The transverse-field Ising model on a 9-site fragment of the face-centred cubic lattice, at Γ = 2

With Pauli matrices on 9 sites, H = C − Γ Σ Xᵢ and C = Σ J ZᵢZⱼ over 17 bonds:
J = 1 on 1–2, 1–4, 1–5, 2–3, 2–4, 2–5, 2–6, 3–6, 3–7, 4–5, 4–6, 4–8, 6–7, 6–8, 6–9, 7–9, 8–9
Bound the lowest energy E₀.

Bounds are rounded outwards (lower ones down, upper ones up), and the values g(b) are rounded down before they are summed. Errors come from the printed bounds.

C is least, −7, in 14 configurations, such as {1,2,7,8} down, which frustrates 1–2, 3–6, 4–5, 4–6, 6–9. So −7 − 9×2 = −25 ≤ E₀ ≤ −18, the energy with every X = 1. Give each site half of its bonds' energy, of size at most ½Σ|J|. Xᵢ anticommutes with that, so E₀ ≥ −6×√(2² + 1.5²) − 2×√(2² + 2.5²) − √(2² + 3²) ≥ −25.009. That ignores frustration. Sharing out only 0.45C, and bounding the rest by C's minimum, E₀ ≥ −0.55×7 − 6×√(2² + 0.675²) − 2×√(2² + 1.125²) − √(2² + 1.35²) ≥ −23.518.

No off-diagonal element is positive, so E₀ ≥ min Hψ/ψ over configurations, for any ψ > 0 (Barta). Take ψ = r^(C/2) with r = 0.828. If flipping site i raises C by 2bᵢ, then Hψ/ψ = Σ g(bᵢ) with g(b) = −b/2 − 2×0.828ᵇ, which is at least −3.645 at b = 6, −3.279 at 5, −2.941 at 4, −2.636 at 3, −2.372 at 2, −2.156 at 1, −2 at 0, −1.916 at −1, −1.918 at −2, −2.024 at −3, −2.256 at −4, −2.639 at −5, −3.207 at −6. The worst configuration at each value of C:
C | configurations | down spins of the worst | Hψ/ψ
−7 | 14 | {1,2,7,8} | 3g(3) + 5g(1) + g(0) ≥ −20.688
−5 | 60 | {2,7,8} | g(5) + 2g(3) + 2g(1) + g(0) + 3g(−1) ≥ −20.611
−3 | 112 | {1,5,6} | g(6) + 4g(1) + 4g(−1) ≥ −19.933
−1 | 112 | {1,7,8} | 3g(3) + g(1) + 3g(−1) + g(−2) + g(−3) ≥ −19.754
1 | 70 | {2,7} | g(5) + g(3) + g(1) + 3g(−1) + g(−2) + 2g(−3) ≥ −19.785
3 | 56 | {6,7} | g(4) + 3g(1) + g(−1) + 4g(−3) ≥ −19.421
5 | 48 | {7,8} | 2g(3) + g(1) + g(−1) + g(−2) + 3g(−3) + g(−5) ≥ −19.973
7 | 16 | {2} | g(5) + 3g(−1) + 4g(−3) + g(−4) ≥ −19.379
9 | 10 | {1,5} | 2g(1) + 2g(−1) + 4g(−3) + g(−6) ≥ −19.447
11 | 12 | {7} | g(3) + 2g(−1) + 3g(−3) + g(−4) + 2g(−5) ≥ −20.074
17 | 2 | {} | 6g(−3) + 2g(−5) + g(−6) ≥ −20.629
So Barta's bound is E₀ ≥ −20.688.

The eigenvector certifies −19.54809 ≤ E₀ ≤ −19.54808. It has mean X ≈ 0.93, and weight ≈ 0.11 on the 14 minima of C. Optimized Barta and Rayleigh bounds, with sizes counted after symmetry, and errors from that upper end relative to the 1.54808 that it gains below −18:
  log ψ ∝ C (1 parameter): −20.680 (73%) and −19.518 (1.9%)
  a weight per bond (9 parameters): −20.439 (58%) and −19.525 (1.5%)
  + ZᵢZⱼ at distance 2 (16 parameters): −19.750 (13%) and −19.54711 (0.063%)
  + all ZᵢZⱼ (17 parameters): −19.713 (11%) and −19.54741 (0.043%)
  + any function of each bᵢ (27 parameters): −19.581 (2.1%) and −19.54802 (<0.01%)
Minimizing ⟨H⟩ subject only to ⟨O†O⟩ ≥ 0 needs no enumeration. It gives −19.626 (5.0%; 56 moments) with O spanned by 1 and single Paulis, −19.626 (5.0%; 136 moments) with bond ZZ too and −19.5492 (0.072%; 841 moments, 0.7 s) with all bond strings.

The two simple lower bounds at other fields, each retuned, with wC shared out among the sites and the rest bounded by C's minimum:
Γ | w | anticommutation ≥ | r | Barta ≥ | E₀ ≤
0.25 | 0.05 | −9.07 | 0.564 | −8.09 | −7.51
1 | 0.2 | −15.27 | 0.74 | −12.92 | −11.58
3 | 0.65 | −31.78 | 0.8713 | −29.04 | −28.12
10 | 1 | −91.73 | 0.9538 | −90.78 | −90.39